LiB⁷⁺ at a bond length of 1: finding a lower bound with a short, complete proof

An electron moves around two fixed nuclei on the z axis: A, of charge 5, at z = −0.5, and B, of charge 3, at z = 0.5. The boron nucleus is A, not B. The electron's distances are a from A and b from B. E is the ground-state energy. In atomic units, without the constant Coulomb energy between A and B,
  H = −∇²/2 + V, with V = −5/a − 3/b.
A large variational calculation gives a computed E, which guides the searches but is not used in the proofs. The task is to prove a lower bound without a basis set, and to find an upper bound.

The configurations are |a − b| ≤ 1 ≤ a + b. Let c = (a² + b² − 1)/(2ab), the cosine of the angle between the directions to A and B. The lowest state is unique and has no nodes, so it is a function of a and b. With Δ = ∇²,
  |∇a|² = 1, |∇b|² = 1, ∇a·∇b = c, Δa = 2/a, Δb = 2/b.

The local energy of φ = exp(−S) is
  W = Hφ/φ = V + ΔS/2 − |∇S|²/2.
For any state ψ of this form, integration by parts gives ⟨ψ|H − W|ψ⟩ = ∫|∇ψ − ψ∇φ/φ|²/2 ≥ 0, so E ≥ inf W (Barta's inequality). Here S must be finite inside the region. It may have cusps, but no kink across a surface, which would add a delta function to W. To be checked by hand, the proof must be short, so allow at most 30 terms in the numerator of W minus a constant, as one fraction in a and b. Limits are for ε → 0⁺. Proved bounds are rounded outwards, the window comes from the printed bounds, and its percentage is rounded up.

A beam search adds simple terms to S one at a time, within that limit, with constants sized from the variational calculation. At each step it keeps up to three forms of S, judged by their gap to the computed E and the length of the numerator, and in all it tries about 90. The steps below retrace the start of the winning form, and show in hindsight that all but the last fall short of the final bound. Each new term is compared with others that are picked afterwards, from those that do clearly worse, or from the best few of those that are too long for the search.

Start with S = αa + βb, for which
  W = (α − 5)/a + (β − 3)/b − α²/2 − β²/2 − αβc.
A search over simple configurations finds a few that bound inf W from above.
  At a = 1 + ε, b = ε (at B), εW tends to C₁ = β − 3, which must not be negative.
  At a = 0.2, b = 1.2 (on the axis, on the side of A), W is W₁ = −α²/2 − αβ − β²/2 + 5α + 5β/6 − 55/2.
So inf W ≤ W₁ + 25C₁/6 = −α²/2 − αβ − β²/2 + 5α + 5β − 40 = −55/2 − (α + β − 5)²/2. Whatever the coefficients, that is at most −27.

Some candidates for a term γf, with all the coefficients optimized (computed):
  f | terms in the numerator | best γ | inf W
  ln(2 − a + b) | 15 | 4.5 | −15.9
  ln(1.5 + a − b) | 15 | 1.9 | −19.4
  ab/(1 + a + b) | 21 | 6.1 | −17.3
  1/(a² + b²) | 46 | no gain (meaning under about 1% of what is left to gain)
  ab/(a + b) | 20 | 3.7 | −17.9
The winning form has f = ln(2 − a + b), for which Δf = −2/(a(2 − a + b)) + 2/(b(2 − a + b)) + 2(c − 1)/(2 − a + b)², so that S = αa + βb + γ ln(2 − a + b).
The winning form has one more term, (a − b)², which raises inf W to about −15.70 (computed). But no short proof is found beyond this step, so stop here.
This step's optimum has α ≈ 6.57, β ≈ −1.35 and γ ≈ 4.50. To leave room to round the coefficients, aim for E ≥ −16. No short proof of that is found, nor of E ≥ −16.1, so settle for E ≥ −16.3. The best bound proved along the way is E ≥ −15.76, with S = 41a/5 − 3b + 112 ln(2 − a + b)/15 + (a − b)²/3, but its proof is not short enough to check by hand.

Round the coefficients to fractions one at a time, optimizing the rest again. Repeat with larger denominators, and keep the shortest proof found. With S = 33a/5 − 7b/5 + 23 ln(2 − a + b)/5,
  ∂S/∂a = 33/5 − 23/(5(2 − a + b)) = (43 − 33a + 33b)/(5(2 − a + b))
  ∂S/∂b = 23/(5(2 − a + b)) − 7/5 = (9 + 7a − 7b)/(5(2 − a + b))
  ΔS = 66/(5a) − 14/(5b) − 46/(5a(2 − a + b)) + 46/(5b(2 − a + b)) + 46(c − 1)/(5(2 − a + b)²)
Multiply W + 16.3 by D = 50ab(2 − a + b)², which is positive, one part at a time:
  D(V + 16.3) = −600a − 1000b + 600a² + 3660ab − 1000b² − 150a³ − 3210a²b + 3610ab² − 250b³ + 815a³b − 1630a²b² + 815ab³
  DΔS/2 = −115 + 180a + 860b + 165a² − 1370ab + 1205b² − 70a³ + 470a²b − 730ab² + 330b³
  D|∇S|²/2 = ab(43 − 33a + 33b)² + (43 − 33a + 33b)(9 + 7a − 7b)(−1 + a² + b²) + ab(9 + 7a − 7b)²
    = −387 − 4a + 4b + 618a² + 1468ab + 618b² + 4a³ − 2716a²b + 2716ab² − 4b³ − 231a⁴ + 1600a³b − 2738a²b² + 1600ab³ − 231b⁴
  N = D(W + 16.3) = 272 − 416a − 144b + 147a² + 822ab − 413b² − 224a³ − 24a²b + 164ab² + 84b³ + 231a⁴ − 785a³b + 1108a²b² − 785ab³ + 231b⁴
Put a = 1 − v + w and b = v + w, with 0 ≤ v ≤ 1 and w ≥ 0. Then
  N = 10 − 261v − w + 3301v² − 4vw + 139w² − 6160v³ − 4v²w + 556vw² + 3140v⁴ + 556v²w²
Rounding each coefficient down gives N ≥ Q, where
  Q = 10 − 261v − w + 3300v² − 4vw + 139w² − 6160v³ − 4v²w + 556vw² + 3140v⁴ + 556v²w²
    = 19(1 − 13v)²(1 − v)²/2 + 51v²(6 − 7v)²/2 + (8w − v)² + (2 − 2v − 17w + 19vw)²/8 + (1 − v)²(6v + 3w + 283v²) + 9w/2 + v²/2 + 311w²/8 + 5v²w/2 + 2547vw²/4 + 2v⁴ + 4087v²w²/8
In the final forms, every term is a product of squares and of factors that are nonnegative in the allowed ranges, so W ≥ −16.3 everywhere, and E ≥ −16.3.

For an upper bound, try ψ = P exp(−S), with S = α(a + b) and P a polynomial. With the parameters optimized (computed), a constant polynomial gives −11.631. Add up to three more terms, one at a time, for as long as each closes at least 5% of the gap to the computed E and leaves the working short.
For the first of them, 13 candidates are tried. The best, and a few of those that do clearly worse, would give:
  b⁴: −15.354
  a³: −11.702
  b²: −14.230
Keep b⁴.
The other 12 are tried for the next term, and are listed in the same way:
  (a − b)²: −15.355
  (a − b)³: −15.374
  b: −15.358
  b³: −15.395
Keep b³.
The other 11 are tried for the next term, and are listed in the same way:
  (a + b)²: −15.396
  b²: −15.472
  (a − b)³: −15.419
  a²: −15.406
  b: −15.446
Keep b².

Take S = 14(a + b)/3 and P = 1 + 106b⁴ − 114b³ + 47b². By the variational principle E ≤ ⟨WP² + |∇P|²/2⟩/⟨P²⟩, where ⟨X⟩ is the mean of X with weight exp(−2S). Here
  W = V + ΔS/2 − |∇S|²/2 = −1/(3a) + 5/(3b) − 196(1 + c)/9
  P² = 1 + 94b² − 228b³ + 2421b⁴ − 10716b⁵ + 22960b⁶ − 24168b⁷ + 11236b⁸
  |∇P|²/2 = 2b²(47 − 171b + 212b²)²
Put a = 0.5(λ + μ) and b = 0.5(λ − μ). The volume element is proportional to λ² − μ², with μ from −1 to 1 and λ from 1 to ∞. Every integrand is then a polynomial times exp(−kλ), and the integrals Aₙ of λⁿ exp(−kλ) obey Aₙ = A₀ + nAₙ₋₁/k.
With the exact means, ⟨P²⟩ ≈ 301.087 and ⟨WP² + |∇P|²/2⟩ ≈ −4656.87, which proves E ≤ −15.466.

Together, −16.3 ≤ E ≤ −15.466, a window of 0.834. The continuum starts at 0, so the state is bound, and the window is at most 5.4% of its binding energy.